Ising model on the spinel cation lattice, with J₁, J₂, J₄ and J₅

The infinite spinel cation lattice has sites (1,1,−3), (3,−1,−1) of type A and (0,0,0), (2,2,0), (2,0,2), (0,2,2) of type B, repeated with periods (4,4,0), (4,0,4) and (0,4,4), with metric R² = x² + y² + z². Each site has a spin σ = ±1, and H = Σ J σᵢσⱼ, counting each pair once, with couplings labelled by symmetry class.

class | R² | example | pairs per site
1 | 8 | (0,0,0) to (2,2,0), B–B | 2
2 | 11 | (−3,1,1) to (0,0,0), A–B | 4
4 | 24 | (0,0,0) to (4,−2,2), B–B | 4
5 | 27 | (5,1,1) to (0,0,0), A–B | 4

Bound the ground-state energy per site, E₀, for (J₁, J₂, J₄, J₅) = (4, 1, −1, 1), (10, 1, 9, 2), (12, −1, 6, −2), (−4, 1, 1, 1) and (10, −5, 9, −2).

With spatial averages C = ⟨σᵢσⱼ⟩, the energy per site is E = 2J₁C₁ + 4J₂C₂ + 4J₄C₄ + 4J₅C₅. An inequality that holds in every state of a small cluster can be averaged over all the cluster's symmetry images. That makes it a linear constraint on these moments in any configuration, periodic or not. Below, a, b, c, … are the values on a cluster's sites, in order, and brackets give the classes of their pairs. Each step adds a constraint that the last optimum violates, and minimizes E again. The steps were picked from a wider search, with the final certificate known.

For (4, 1, −1, 1), E = 8C₁ + 4C₂ − 4C₄ + 4C₅. Term by term, E ≥ −20 at the moments (C₁, C₂, C₄, C₅) = (−1, −1, 1, −1).
On the equilateral triangle a (0,0,0), b (2,2,0), c (2,0,2) [all pairs in class 1], ⟨(a+b+c)²⟩ = 3 + 6C₁ ≥ 1, as the sum is odd, so L₁ = 1 + 3C₁ ≥ 0. It was −2 at the last optimum; now linear programming gives E ≥ −44/3 at (−1/3, −1, 1, −1).
On the triangle a (0,0,0), b (2,2,0), c (4,−2,2) [ab in class 1; ac, bc in 4], (a+b−c)² ≥ 1 gives L₂ = 1 + C₁ − 2C₄ ≥ 0. It was −4/3; now E ≥ −12 at (−1/3, −1, 1/3, −1).
On (0,0,0), (5,1,1), (0,2,2) [ac in 1; ab, bc in 5], (a+b+c)² ≥ 1 gives L₃ = 1 + C₁ + 2C₅ ≥ 0. It was −4/3; now E ≥ −28/3 at (−1/3, −1, 1/3, −1/3).
On (0,0,0), (−3,1,1), (0,2,2) [ac in 1; ab, bc in 2], (a+b+c)² ≥ 1 gives L₄ = 1 + C₁ + 2C₂ ≥ 0. It was −4/3; now E ≥ −20/3 at (−1/3, −1/3, 1/3, −1/3).
On a (0,0,0), b (2,2,0), c (−3,1,1), d (2,0,2), e (0,2,2) [ab, ad, ae, bd, be, de in 1; ac, ce in 2; bc, cd in 5], ⟨(a+b+c+d+e)²⟩ = 5 + 12C₁ + 4C₂ + 4C₅ ≥ 1, so L₅ = 1 + 3C₁ + C₂ + C₅ ≥ 0. It was −2/3; now E ≥ −6 at (0, −1/2, 1/2, −1/2).
The certificate is E + 6 = 2L₂ + (3/2)L₃ + (3/2)L₄ + L₅, in which no term is negative. From above, a search of periodic cells suggests σ = −1 only at (−2,0,−2), (4,2,−2), (2,4,−2), (−2,−2,0), (0,0,0), (4,4,0), (4,−2,2), (2,0,2), (0,2,2), (2,−2,4), (−2,2,4), (0,4,4), with periods (8,0,0), (0,8,0), (0,0,8) (24-site cell). Per cell 24 of 48, 72 of 96, 24 of 96 and 72 of 96 pairs are antiparallel, which matches the optimum, so E₀ = −6.
Relative to the ordering energy (a uniformly random configuration’s energy minus this one’s), 6, the gap went 233%, 144%, 100%, 56%, 11%, 0, and dropping one constraint reopens it to 33% (L₂), 20% (L₃), 20% (L₄) or 11% (L₅). For general couplings the multipliers are −2J₄ on L₂, (J₂ + 5J₅ − J₁ − J₄)/2 on L₃, (5J₂ + J₅ − J₁ − J₄)/2 on L₄ and J₁ − J₂ + J₄ − J₅ on L₅. Varying J₄ alone, the proof holds for −2 ≤ J₄ ≤ 0. Below −2 the structure is beaten by σ = −1 on type A and σ = +1 on type B, with moments (1, −1, 1, −1). Above 0 it is beaten by σ = −1 only where x + y − z ≡ 0 mod 8 (6-site cell), with moments (0, −1/2, 0, −1/2).

For (10, 1, 9, 2), E = 20C₁ + 4C₂ + 36C₄ + 8C₅. With L₁ to L₅, E ≥ −44 at (−1/3, 1/3, −1, −1/3).
On (−4,2,−2), (0,0,0), (−2,4,2) [all pairs in class 4], (a+b+c)² ≥ 1 gives L₆ = 1 + 3C₄ ≥ 0. It was −2; now E ≥ −20 at (−1/3, 1/3, −1/3, −1/3).
On a (0,−2,−2), b (3,−1,−1), c (0,0,0), d (2,2,0), e (2,0,2) [ac, cd, ce, de in 1; ab, bc, bd, be in 2; ad, ae in 4], ⟨(a−b+c+d+e)²⟩ = 5 + 8C₁ − 8C₂ + 4C₄ ≥ 1, so L₇ = 1 + 2C₁ − 2C₂ + C₄ ≥ 0. It was −2/3; now E ≥ −136/7 at (−5/21, 2/21, −1/3, −8/21).
On (0,0,0), (4,4,0), (5,1,1) [bc in 2; ac in 5; ab in a further class 6″, with R² = 32], (a−b+c)² ≥ 1 gives 1 − C₂ + C₅ − C₆″ ≥ 0. On a (0,−2,−2), b (−2,0,−2), c (−2,−2,0), d (0,0,0), e (2,2,0), f (2,0,2), g (0,2,2) [ab, ac, ad, bc, bd, cd, de, df, dg, ef, eg, fg in 1; ae, af, be, bg, cf, cg in 4; ag, bf, ce in 6″], ⟨(a+b+c+d+e+f+g)²⟩ = 7 + 24C₁ + 12C₄ + 6C₆″ ≥ 1, so 1 + 4C₁ + 2C₄ + C₆″ ≥ 0. Adding these two cancels C₆″ and leaves L₈ = 2 + 4C₁ − C₂ + 2C₄ + C₅ ≥ 0. It was −2/21; now E ≥ −58/3 at (−2/9, 1/18, −1/3, −7/18).
The certificate is E + 58/3 = L₃ + 5L₅ + (34/3)L₆ + L₈. Take σ = −1 only at (0,−2,−10), (−2,0,−10), (−1,3,−9), (1,5,−7), (2,0,−6), (0,2,−6), (1,1,−3), (0,−2,−2), (0,0,0), (2,2,0), (1,5,1), (−2,2,4), (0,4,4), (−1,3,7), (0,0,8), (2,2,8), (0,2,10), (3,3,11), with periods (4,4,0), (4,−4,0), (0,0,24) (36-site cell). Per cell 44 of 72, 68 of 144, 96 of 144 and 100 of 144 pairs are antiparallel, which matches the optimum, so E₀ = −58/3.
Relative to the ordering energy, 58/3, the gap went 128%, 3.4%, 0.49%, 0, and dropping one constraint reopens it to 5.4% (L₃), 17% (L₅), 117% (L₆) or 0.49% (L₈). As C₁ = −2/9 − (1/6)L₃ + (1/6)L₅ − (1/9)L₆ + (1/6)L₈, any configuration within ε of E₀ has −2/9 − (1/6)ε ≤ C₁ ≤ −2/9 + (1/6)ε.

For (12, −1, 6, −2), E = 24C₁ − 4C₂ + 24C₄ − 8C₅. With L₁ to L₈, E ≥ −24 at (−1/3, 0, −1/3, 1).
On the sites of L₃, (a−b+c)² ≥ 1 gives L₉ = 1 + C₁ − 2C₅ ≥ 0. It was −4/3; now E ≥ −56/3 at (−1/3, 0, −1/3, 1/3).
On the sites of L₅, ⟨(a+b−c+d+e)²⟩ = 5 + 12C₁ − 4C₂ − 4C₅ ≥ 1, so L₁₀ = 1 + 3C₁ − C₂ − C₅ ≥ 0. It was −1/3; now E ≥ −52/3 at (−1/3, −1/3, −1/3, 1/3).
On the sites of L₇, ⟨(a+b+c+d+e)²⟩ = 5 + 8C₁ + 8C₂ + 4C₄ ≥ 1, so L₁₁ = 1 + 2C₁ + 2C₂ + C₄ ≥ 0. It was −2/3; now E ≥ −344/21 at (−5/21, −2/21, −1/3, 8/21).
On (0,0,0), (4,4,0), (5,1,1) [bc in 2; ac in 5; ab in 6″], (b+c−a)² ≥ 1 gives 1 + C₂ − C₅ − C₆″ ≥ 0. On a (0,−2,−2), b (−2,0,−2), c (−2,−2,0), d (0,0,0), e (2,2,0), f (2,0,2), g (0,2,2) [ab, ac, ad, bc, bd, cd, de, df, dg, ef, eg, fg in 1; ae, af, be, bg, cf, cg in 4; ag, bf, ce in 6″], ⟨(a+b+c+d+e+f+g)²⟩ = 7 + 24C₁ + 12C₄ + 6C₆″ ≥ 1, so 1 + 4C₁ + 2C₄ + C₆″ ≥ 0. Adding these two cancels C₆″ and leaves L₁₂ = 2 + 4C₁ + C₂ + 2C₄ − C₅ ≥ 0. It was −2/21; now E ≥ −146/9 at (−2/9, −1/18, −1/3, 7/18).
The certificate is E + 146/9 = (62/9)L₆ + (1/3)L₉ + (17/3)L₁₀ + (5/3)L₁₂. Take σ = −1 only at (0,0,−8), (1,5,−7), (2,0,−6), (0,2,−6), (1,1,−3), (0,−2,−2), (−2,0,−2), (−1,3,−1), (2,0,2), (0,2,2), (3,3,3), (0,4,4), (−1,3,7), (0,0,8), (2,2,8), (−2,2,12), (0,4,12), (1,1,13), with periods (4,4,0), (4,−4,0), (0,0,24) (36-site cell). Per cell 44 of 72, 76 of 144, 96 of 144 and 44 of 144 pairs are antiparallel, which matches the optimum, so E₀ = −146/9.
Relative to the ordering energy, 146/9, the gap went 48%, 15%, 6.8%, 0.98%, 0, and dropping one constraint reopens it to 62% (L₆), 2.2% (L₉), 7.8% (L₁₀) or 0.98% (L₁₂). For general couplings the multipliers are (12J₄ − 2J₁ − 10J₂ − 2J₅)/9 on L₆, (J₂ − J₁ − 7J₅)/3 on L₉, (J₁ − 7J₂ + J₅)/3 on L₁₀ and (J₁ + 5J₂ + J₅)/3 on L₁₂. Varying J₄ alone, the proof holds for J₄ ≥ 5/6.

For (−4, 1, 1, 1), E = −8C₁ + 4C₂ + 4C₄ + 4C₅. With L₁ to L₁₂, E ≥ −52/3 at (1, −1, −1/3, −1).
On (0,0,0), (−3,1,1), (−2,4,2) [ab, bc in 2; ac in 4], (a+b+c)² ≥ 1 gives L₁₃ = 1 + 2C₂ + C₄ ≥ 0. It was −4/3; now E ≥ −44/3 at (1, −1/3, −1/3, −1).
On (0,0,0), (2,2,0), (−3,1,1) [ab in 1; ac in 2; bc in 5], (b+c−a)² ≥ 1 gives L₁₄ = 1 − C₁ − C₂ + C₅ ≥ 0. It was −2/3; now E ≥ −12 at (1, −1, 1, −1).
The certificate is E + 12 = 4L₁₃ + 4L₁₄ + 4(1 − C₁). Take σ = −1 on type A and σ = +1 on type B. Per cell 0 of 12, 24 of 24, 0 of 24 and 24 of 24 pairs are antiparallel, which matches the optimum, so E₀ = −12.
Relative to the ordering energy, 12, the gap went 44%, 22%, 0, and dropping one constraint reopens it to 44% (L₁₃) or 22% (L₁₄). For general couplings the multipliers are 4J₄ on L₁₃, 8J₄ − 4J₂ on L₁₄, 4J₂ − 2J₁ − 8J₄ on (1 − C₁) and 4J₂ − 8J₄ + 4J₅ on (1 + C₅). Varying J₄ alone, the proof holds for 1/2 ≤ J₄ ≤ 1.

For (10, −5, 9, −2), E = 20C₁ − 20C₂ + 36C₄ − 8C₅. With L₁ to L₁₄, E ≥ −76/3 at (2/3, 1, −1/3, 5/6).
On the sites of L₄, (a−b+c)² ≥ 1 gives L₁₅ = 1 + C₁ − 2C₂ ≥ 0. It was −1/3; now E ≥ −24 at (1/3, 2/3, −1/3, 2/3).
On a (−2,0,−2), b (−4,2,−2), c (−1,3,−1), d (−2,−2,0), e (0,0,0), f (2,2,0), g (−3,1,1), k (0,2,2), l (−2,4,2), add these lines, whose means follow the arrows:
  ad + ae + de + ef + ek + fk → 6C₁
  −(ac + ag + bc + ce + ck + eg + gk + gl) → −8C₂
  af + ak + bd + be + bl + dk + el + fl → 8C₄
  −2(cd + fg) → −4C₅
Over 2⁹ states the least sum is −6, so L₁₆ = 3 + 3C₁ − 4C₂ + 4C₄ − 2C₅ ≥ 0. It was −4/3; now E ≥ −104/5 at (−1/5, 2/15, −1/3, 4/15).
On a (4,0,−4), b (6,0,−2), c (4,2,−2), d (3,−1,−1), e (4,−4,0), f (6,−2,0), g (0,0,0), k (8,0,0), l (2,2,0), m (4,4,0), o (5,1,1), p (4,−2,2), r (2,0,2), s (4,0,4), add:
  3(bc + bf + cl + fp + lr + pr) + 2(ab + ac + bk + cm + ef + ep + fk + gl + gr + lm + ps + rs) → 42C₁
  −3(bd + bo + cd + co + df + dl + dp + dr + fo + lo + op + or) → −36C₂
  5(bl + bp + cf + cr + fr + lp) + 2(af + al + be + bm + cg + ck + er + fs + gp + kp + ls + mr) → 54C₄
  −2(ao + dk + dm + ds + eo + go) → −12C₅
  2(br + cp + fl) − (ae + ag + eg + km + ks + ms) → 0, in a further class 6′, with R² = 32
Over 2¹⁴ states the least sum is −32, so L₁₇ = 16 + 21C₁ − 18C₂ + 27C₄ − 6C₅ ≥ 0. It was −6/5; now E ≥ −20 at (−1/9, 1/9, −1/3, 4/9).
The certificate is E + 20 = (10/3)L₆ + 2L₁₆ + (2/3)L₁₇. Take σ = +1 only where z ≡ 0 mod 6 (18-site cell). Per cell 16 of 36, 24 of 72, 48 of 72 and 24 of 72 pairs are antiparallel, and the moments are (1/9, 1/3, −1/3, 1/3), so −20 ≤ E₀ ≤ −172/9. The gap, (2/3)·(4/3) = 8/9, comes from L₁₇ = 4/3. The search did not close it.
Relative to the ordering energy, 172/9, the gap went 33%, 26%, 8.8%, 4.7%, and dropping one constraint widens it to 40% (L₆), 19% (L₁₆) or 8.8% (L₁₇). The simpler choice of σ = −1 only where y ≡ 0, 3 mod 4 (6-site cell) has moments (−1/3, 0, −1/3, 0), so the certificate's nonzero term is L₁₆ = 2/3, and it lies 2·(2/3) = 4/3 above the lower bound.

The searches whose results were kept took 2 s.